At which order in the interaction does each density-matrix bound fail? 1,2,3-trioxolane (C₂H₄O₃), (8e, 8o)

The model geometry is Cs, with these bond lengths in Å: C1–C2 1.56; C1–O3, C2–O1 1.41; O1–O2, O2–O3 1.41; C1–H1, C2–H4 1.10; C1–H2, C2–H3 1.09. Angles: O3–C1–C2 103°, O2–O3–C1 105°, H1–C1–C2 111°, H2–C1–C2 114°. Dihedrals: H1–C1–C2–O1 −119°, H2–C1–C2–O1 115°, O3–C1–C2–O1 0°, O2–O3–C1–C2 about −27°. H is the Coulomb Hamiltonian of 8 electrons in the 8 active orbitals of a ¹A′ CASSCF/cc-pVDZ solution, with 16 inner orbitals (10 a′, 6 a″) kept full. The orbitals listed are the canonical Hartree–Fock orbitals of this H. This finite model is defined by its integrals in double precision, and its lower bounds say nothing about the continuum.

Orbitals (Cs labels; main atomic weights):
1 (a′): σ(O–O); O2 2p 54%, O1/O3 2p 40%
2 (a″): σ(O–O); O1/O3 2p 56%, O2 2p 42%
3 (a′): σ(C1–H1, C2–H4); C 2p 47%, H1/H4 1s 41%
4 (a″): σ(C1–H1, C2–H4); H1/H4 1s 47%, C 2p 39%
5 (a′): σ*(O–O); O1/O3 2p 48%, O2 2p 32%
6 (a″): σ*(O–O); O2 2p 51%, O1/O3 2p 38%
7 (a′): σ*(C1–H1, C2–H4); H1/H4 1s 53%, C 2p 26%
8 (a″): σ*(C1–H1, C2–H4); H1/H4 1s 52%, C 2p 30%

The determinant Φ with occupations |22220000⟩ lies at −302.4485 hartree. E is H's lowest singlet eigenvalue, in millihartree (mEh) from there, and −E will be called the correlation energy. Now let F be Φ's Fock operator and H(λ) = F + λ(H − F), with integrals again in double precision. E(λ) is its lowest singlet eigenvalue minus ⟨Φ|H(λ)|Φ⟩. How do the lower bounds on E(λ)/λ² depend on λ?

Energy bounds are rounded outwards (lower ones down, upper ones up). The gaps and percentages that follow come from the printed numbers.

⟨H⟩ is linear in the one- and two-electron density matrices (the moments), so its minimum under conditions that every state obeys is a lower bound, here certified in interval arithmetic. The minimizing moments are called the optimum. With annihilators a, occupations n = a†a and their total N, ⟨B†B⟩ ≥ 0 for any linear combination B of monomials aa (D), a†a† (Q) or a†a (G). For aaa (T1) or a†aa (T2), the three-electron terms cancel in ⟨B†B + BB†⟩ ≥ 0. The moments are spin-invariant, and obey the sum rules ⟨X(N − 8)⟩ = ⟨XS_z⟩ = 0 for X = 1 or a†a.

The orbital energies are −737, −696, −680, −626, 375, 420, 662, 735 mEh. As λ → 0, E/λ² tends to the MP2 energy. In it, moving electrons i,j → a,b gives −c(x² + y² − xy)/Δ, with the repulsion integrals x = (i,a|j,b) and y = (i,b|j,a), the rise Δ in orbital energies, and c = 1, 2 or 4 orderings of the indices. The largest terms are:
1,2 → 5,6: (1,5|2,6) = −144 and (1,6|2,5) = −75, so −4×(144² + 75² − 144×75)/2228 = −27.9
2,2 → 6,6: (2,6|2,6) = 173, so −173²/2232 = −13.4
1,1 → 5,5: (1,5|1,5) = 170, so −170²/2224 = −13.0
3,4 → 7,8: (3,7|4,8) = 90 and (3,8|4,7) = 78, so −4×(90² + 78² − 90×78)/2703 = −10.6
2,2 → 5,5: (2,5|2,5) = 97, so −97²/2142 = −4.4
4,4 → 8,8: (4,8|4,8) = 95, so −95²/2722 = −3.3
3,3 → 7,7: (3,7|3,7) = 87, so −87²/2684 = −2.8
From unrounded integrals, all terms add up to −84.36 (uncertified).

Bounds on E/λ², from above by the numerically exact full-CI state Ψ, with each gap as a share of that correlation energy. Pauli caps each spin orbital at one electron, and – was not solved.
λ | weight of Φ | upper | D+Pauli | DQ | DG | DQG | DQG+T1 | DQG+T1+T2
1/32 | 0.99996 | −85.1725 | −110737 (129915%) | −316 (271%) | −87.056 (2.2%) | −86.250 (1.3%) | −85.2036 (0.037%) | –
1/16 | 0.99985 | −85.9988 | −55430 (64354%) | −312 (263%) | −87.898 (2.2%) | −87.091 (1.3%) | −86.0312 (0.038%) | –
1/8 | 0.9994 | −87.7047 | −27779 (31573%) | −304 (247%) | −89.642 (2.2%) | −88.833 (1.3%) | −87.7435 (0.044%) | −87.7051 (0.00046%)
1/4 | 0.9974 | −91.3470 | −13959 (15181%) | −290.3 (218%) | −93.40 (2.2%) | −92.585 (1.4%) | −91.4166 (0.076%) | −91.3493 (0.0025%)
1/2 | 0.9874 | −99.7259 | −7064 (6983%) | −270.8 (172%) | −102.16 (2.4%) | −101.301 (1.6%) | −99.939 (0.21%) | −99.7431 (0.017%)
1 | 0.925 | −122.8812 | −3664 (2882%) | −650 (429%) | −126.83 (3.2%) | −125.82 (2.4%) | −123.608 (0.59%) | −123.0055 (0.10%)
2 | 0.324 | −224.015 | −2087 (832%) | −1558 (595%) | −229.38 (2.4%) | −228.04 (1.8%) | −224.859 (0.38%) | −224.427 (0.18%)
−1/2 | 0.9932 | −73.3336 | −9853 (13336%) | −564 (669%) | −75.197 (2.5%) | −74.413 (1.5%) | −73.5183 (0.25%) | −73.3360 (0.0033%)
−1 | 0.979 | −64.9644 | −5846 (8899%) | −2660 (3995%) | −67.01 (3.1%) | −66.244 (2.0%) | −65.494 (0.82%) | −64.9756 (0.017%)
seconds at λ = 1 | – | – | 0.2 | 0.1 | 0.3 | 0.4 | 0.8 | 6.7

If a gap in E goes as λᵖ, then doubling λ multiplies the gap in E/λ² by 2ᵖ⁻².
conditions | λ | p
D+Pauli | 1/32 to 1/16 | 2 + log₂(55344.0012/110651.8275) = 1.0
DQ | 1/32 to 1/16 | 2 + log₂(226.0012/230.8275) = 2.0
DG | 1/32 to 1/16 | 2 + log₂(1.8992/1.8835) = 2.0
DQG | 1/32 to 1/16 | 2 + log₂(1.0922/1.0775) = 2.0
DQG+T1 | 1/32 to 1/16 | 2 + log₂(0.0324/0.0311) = 2.1
DQG+T1+T2 | 1/4 to 1/2 | 2 + log₂(0.0172/0.0023) = 4.9
To judge by these couplings: D+Pauli fails already at first order; DQ, DG, DQG and DQG+T1 get the second-order (MP2) term wrong; DQG+T1+T2 has an error that falls much faster than λ².

An eigenvalue is the least value of a condition's mean square over B with coefficients of norm 1. These are uncertified, like the moments below (– if above −10⁻⁵).
λ | 1/8 | 1/4 | 1/2 | 1 | 2 | −1/2 | −1
G at the DQ optimum | −0.012 | −0.044 | −0.15 | −3.0 | −3.0 | −0.37 | −3.0
T1 at the DQG optimum | −0.00007 | −0.00021 | −0.00089 | −0.0054 | −0.061 | −0.00077 | −0.0023
T2 at the DQG optimum | −0.00012 | −0.00036 | −0.0019 | −0.012 | −0.10 | −0.0013 | −0.0037

At λ = 1/4, the DQ optimum violates G, for example on orbitals 7, 8 [σ*(C1–H1, C2–H4)]. For B = a†₇↑a₈↑, B†B = (1−n₇↑)n₈↑ = n₈↑ − n₇↑n₈↑ has the rounded mean 0.000 in Ψ, but −0.003 in that optimum.

At λ = 1/4, the DQG optimum violates T1, for example on orbitals 2 [σ(O–O)] and 5, 6 [σ*(O–O)]. Take B₁ = a₅↓a₅↑a₂↑ and B₂ = a₆↓a₆↑a₂↑ (braces are anticommutators).
rounded mean of | Ψ | DQG
{B₁†, B₁} = n₂↑n₅↑n₅↓ + (1−n₂↑)(1−n₅↑)(1−n₅↓) = 1 − n₂↑ − n₅↑ − n₅↓ + n₂↑n₅↑ + n₂↑n₅↓ + n₅↑n₅↓ | 0.00088 | 0.00098
{B₂†, B₂} = n₂↑n₆↑n₆↓ + (1−n₂↑)(1−n₆↑)(1−n₆↓) | 0.00022 | 0.00003
{B₁†, B₂} = [n₂↑ + (1−n₂↑)]a†₅↑a†₅↓a₆↓a₆↑ = a†₅↑a†₅↓a₆↓a₆↑ | 0.00042 | 0.00042
In the last column the cross term's size exceeds the Cauchy–Schwarz limit √(0.00098×0.00003) = 0.00017. For B = B₁ − 2B₂, ⟨B†B + BB†⟩ = 0.00098 + 4×0.00003 − 4×0.00042 = −0.00058, against 0.00008 in Ψ.

At λ = 1/4, the DQG optimum violates T2, for example on orbitals 1, 2 [σ(O–O)] and 5, 6 [σ*(O–O)]. Take B₁ = a†₂↓a₅↑a₂↑ and B₂ = a†₁↓a₆↑a₂↑.
rounded mean of | Ψ | DQG
{B₁†, B₁} = n₂↑(1−n₂↓)n₅↑ + (1−n₂↑)n₂↓(1−n₅↑) = n₂↓ − n₂↑n₂↓ + n₂↑n₅↑ − n₂↓n₅↑ | 0.00062 | 0.00038
{B₂†, B₂} = (1−n₁↓)n₂↑n₆↑ + n₁↓(1−n₂↑)(1−n₆↑) | 0.00022 | 0.00002
{B₁†, B₂} = −[n₂↑ + (1−n₂↑)]a†₁↓a†₅↑a₆↑a₂↓ = −a†₁↓a†₅↑a₆↑a₂↓ | −0.00035 | −0.00030
In the last column the cross term's size exceeds the Cauchy–Schwarz limit √(0.00038×0.00002) = 0.00009. For B = B₁ + B₂, ⟨B†B + BB†⟩ = 0.00038 + 0.00002 − 2×0.00030 = −0.00020, against 0.00014 in Ψ.

At λ = 2, the DQ optimum violates G, for example on orbitals 6 [σ*(O–O)] and 7 [σ*(C1–H1, C2–H4)]. For B = a†₆↑a₇↓, B†B = (1−n₆↑)n₇↓ = n₇↓ − n₆↑n₇↓ has the mean 0.085 in Ψ, but −1.488 in that optimum.

At λ = −1, the DG optimum violates Q, for example on orbitals 2 [σ(O–O)] and 5, 6 [σ*(O–O)]. Take B₁ = a†₅↑a†₅↓, B₂ = a†₆↑a†₆↓ and B₃ = a†₂↑a†₂↓.
rounded mean of | Ψ | DG
B₁†B₁ = (1−n₅↑)(1−n₅↓) = 1 − n₅↑ − n₅↓ + n₅↑n₅↓ | 0.9871 | 0.9895
B₂†B₂ = (1−n₆↑)(1−n₆↓) = 1 − n₆↑ − n₆↓ + n₆↑n₆↓ | 0.9875 | 0.9892
B₃†B₃ = (1−n₂↑)(1−n₂↓) = 1 − n₂↑ − n₂↓ + n₂↑n₂↓ | 0.0048 | 0.0050
B₁†B₂ = a₅↓a₅↑a†₆↑a†₆↓ = a†₆↑a†₆↓a₅↓a₅↑ | 0.0029 | 0.0036
B₁†B₃ = a₅↓a₅↑a†₂↑a†₂↓ = a†₂↑a†₂↓a₅↓a₅↑ | 0.0302 | 0.0396
B₂†B₃ = a₆↓a₆↑a†₂↑a†₂↓ = a†₂↑a†₂↓a₆↓a₆↑ | 0.0613 | 0.0742
For B = B₁ + B₂ − 15B₃, the last column gives ⟨B†B⟩ = 0.9895 + 0.9892 + 225×0.0050 + 2×0.0036 − 30×0.0396 − 30×0.0742 = −0.3031, against 0.3154 in Ψ.

The DQ gap is 133 times the DG gap with repulsion (λ = 1), and 1269 times it with attraction (λ = −1).